30 free fermions in a floor plan of eleven rectangles

· · A ·
B C D E
F G H I
J K · ·

The lettered columns are 2, 1, 3 and 2 wide, and the rows, from the top, 1, 1, 2 and 3 high. Spinless fermions fill the lowest 30 levels λₙ of the continuum −∇² in their union, which has hard walls. Bound each level and the total energy. How evenly do they spread?

Bounds are rounded outwards (lower ones down, upper ones up). Gaps and percentages come from the printed bounds.

With area 36, the Li–Yau bound on the sum is 2π×30²/36 ≥ 157.0. Cutting the region into rectangles, and freeing each side that isn't entirely wall, lowers every level. A rectangle's levels are π² times the sum of (half-waves/length)² along x and y:

piece | size | hard on | levels/π²
ADH | 3×4 | bottom, top | 0 + (1/4)² = 1/16; (1/3)² + (1/4)² = 25/144; 0 + (1/2)² = 1/4; (1/3)² + (1/2)² = 13/36; (2/3)² + (1/4)² = 73/144; 0 + (3/4)² = 9/16; (1/3)² + (3/4)² = 97/144; (2/3)² + (1/2)² = 25/36; 0 + 1 = 1; (2/3)² + (3/4)² = 145/144; 1 + (1/4)² = 17/16; too high: (1/3)² + 1 = 10/9
BCFGJK | 3×6 | left, bottom, top | (1/6)² + (1/6)² = 1/18; (1/6)² + (1/3)² = 5/36; (1/6)² + (1/2)² = 5/18; (1/2)² + (1/6)² = 5/18; (1/2)² + (1/3)² = 13/36; (1/6)² + (2/3)² = 17/36; (1/2)² + (1/2)² = 1/2; (1/2)² + (2/3)² = 25/36; (1/6)² + (5/6)² = 13/18; (5/6)² + (1/6)² = 13/18; (5/6)² + (1/3)² = 29/36; (1/2)² + (5/6)² = 17/18; (5/6)² + (1/2)² = 17/18; (1/6)² + 1 = 37/36; too high: (5/6)² + (2/3)² = 41/36
EI | 2×3 | right, bottom, top | (1/4)² + (1/3)² = 25/144; (1/4)² + (2/3)² = 73/144; (3/4)² + (1/3)² = 97/144; (3/4)² + (2/3)² = 145/144; (1/4)² + 1 = 17/16; too high: (3/4)² + 1 = 25/16

Hard partitions raise every level:

piece | size | levels/π²
ADH | 3×4 | (1/3)² + (1/4)² = 25/144; (1/3)² + (1/2)² = 13/36; (2/3)² + (1/4)² = 73/144; (1/3)² + (3/4)² = 97/144; (2/3)² + (1/2)² = 25/36; (2/3)² + (3/4)² = 145/144; 1 + (1/4)² = 17/16; (1/3)² + 1 = 10/9; 1 + (1/2)² = 5/4; (2/3)² + 1 = 13/9; too high: 1 + (3/4)² = 25/16
BCFGJK | 3×6 | (1/3)² + (1/6)² = 5/36; (1/3)² + (1/3)² = 2/9; (1/3)² + (1/2)² = 13/36; (2/3)² + (1/6)² = 17/36; (1/3)² + (2/3)² = 5/9; (2/3)² + (1/3)² = 5/9; (2/3)² + (1/2)² = 25/36; (1/3)² + (5/6)² = 29/36; (2/3)² + (2/3)² = 8/9; 1 + (1/6)² = 37/36; (1/3)² + 1 = 10/9; 1 + (1/3)² = 10/9; (2/3)² + (5/6)² = 41/36; 1 + (1/2)² = 5/4; (2/3)² + 1 = 13/9; 1 + (2/3)² = 13/9; too high: (1/3)² + (7/6)² = 53/36
EI | 2×3 | (1/2)² + (1/3)² = 13/36; (1/2)² + (2/3)² = 25/36; 1 + (1/3)² = 10/9; (1/2)² + 1 = 5/4; 1 + (2/3)² = 13/9; too high: 1 + 1 = 2

Crouzeix–Raviart levels μₙ on triangles of diameter at most h give 1/λₙ ≤ 1/μₙ + (0.1893h)² (Liu). This proves λ₃₅ ≥ 15.1, which lets the Lehmann–Goerisch method turn 34 piecewise polynomial Ritz functions into lower bounds. Level by level, there are four lower bounds and two upper ones:

n | ≥ cut | ≥ enclosing 8×7 box | ≥ Liu | ≥ Lehmann | ≤ Ritz | ≤ partitioned
1 | 0.54 | 0.35 | 0.92 | 0.93027 | 0.93028 | 1.38
2 | 0.61 | 0.81 | 1.27 | 1.28242 | 1.28243 | 1.72
3 | 1.37 | 0.95 | 1.85 | 1.86136 | 1.86137 | 2.20
4 | 1.71 | 1.42 | 2.28 | 2.28814 | 2.28815 | 3.57
5 | 1.71 | 1.58 | 3.01 | 3.02794 | 3.02795 | 3.57
6 | 2.46 | 1.96 | 3.31 | 3.32991 | 3.32992 | 3.57
7 | 2.74 | 2.19 | 3.62 | 3.63950 | 3.63951 | 4.67
8 | 2.74 | 2.42 | 4.29 | 4.32743 | 4.32746 | 5.01
9 | 3.56 | 2.66 | 4.95 | 4.98252 | 4.98254 | 5.49
10 | 3.56 | 3.20 | 5.01 | 5.04611 | 5.04612 | 5.49
11 | 4.66 | 3.27 | 5.30 | 5.33736 | 5.33737 | 6.65
12 | 4.93 | 3.37 | 5.78 | 5.82367 | 5.82368 | 6.86
13 | 5.00 | 3.83 | 6.39 | 6.44152 | 6.44153 | 6.86
14 | 5.00 | 4.05 | 6.55 | 6.59875 | 6.59877 | 6.86
15 | 5.55 | 4.28 | 6.69 | 6.74247 | 6.74249 | 7.96
16 | 6.64 | 4.61 | 7.68 | 7.74469 | 7.74471 | 8.78
17 | 6.64 | 4.66 | 7.98 | 8.05301 | 8.05303 | 9.94
18 | 6.85 | 5.18 | 8.41 | 8.48412 | 8.48415 | 10.15
19 | 6.85 | 5.65 | 8.72 | 8.81337 | 8.81341 | 10.49
20 | 7.12 | 5.66 | 9.20 | 9.30668 | 9.30674 | 10.97
21 | 7.12 | 5.69 | 9.87 | 9.98778 | 9.98786 | 10.97
22 | 7.95 | 5.75 | 10.34 | 10.45151 | 10.45157 | 10.97
23 | 9.32 | 6.35 | 10.46 | 10.57959 | 10.57969 | 10.97
24 | 9.32 | 6.42 | 10.75 | 10.87019 | 10.87028 | 11.25
25 | 9.86 | 7.07 | 10.89 | 11.01679 | 11.01685 | 12.34
26 | 9.93 | 7.36 | 11.26 | 11.38640 | 11.38649 | 12.34
27 | 9.93 | 7.40 | 11.45 | 11.59060 | 11.59073 | 12.34
28 | 10.14 | 7.50 | 11.90 | 12.05798 | 12.05817 | 14.26
29 | 10.48 | 7.75 | 12.70 | 12.86453 | 12.86480 | 14.26
30 | 10.48 | 7.86 | 12.95 | 13.12201 | 13.12233 | 14.26

Below, bracketing sums the cut and partitioned columns, and the finer Liu row and the last row sum theirs. The other rows are separate runs. Rows with a polynomial degree use Lehmann–Goerisch and Ritz, on meshes that are plain or graded towards the re-entrant corners. Liu's totals are compared with the last upper bound.

method | size | total ≥ | total ≤ | gap/upper | time
bracketing | 3 and 3 pieces | 174 | 247 | 30% | –
Liu, h = 0.56 | 902 edges | 190.4 | – | 13% | 0.2 s
Liu, h = 0.14 | 14840 edges | 215.7 | – | 1.1% | 6.1 s
degree 2 | 279 functions | no bound, as Ritz value 34 is 15.67 | 225.0 | – | 20 ms
degree 3 | 652 functions | 215.7 | 218.6 | 1.3% | 70 ms
degree 3, graded | 976 functions | 216.6 | 218.4 | 0.82% | 0.1 s
degree 5, graded | 3706 functions | 217.9886 | 217.9904 | 0.00083% | 0.5 s

A uniform gas would have 0.833 particles per unit area. The trial determinant has these densities, uncertified and rounded one by one:

   ·    · 0.66    ·
0.64 0.75 1.04 0.69
0.88 1.02 0.91 0.81
0.84 0.72    ·    ·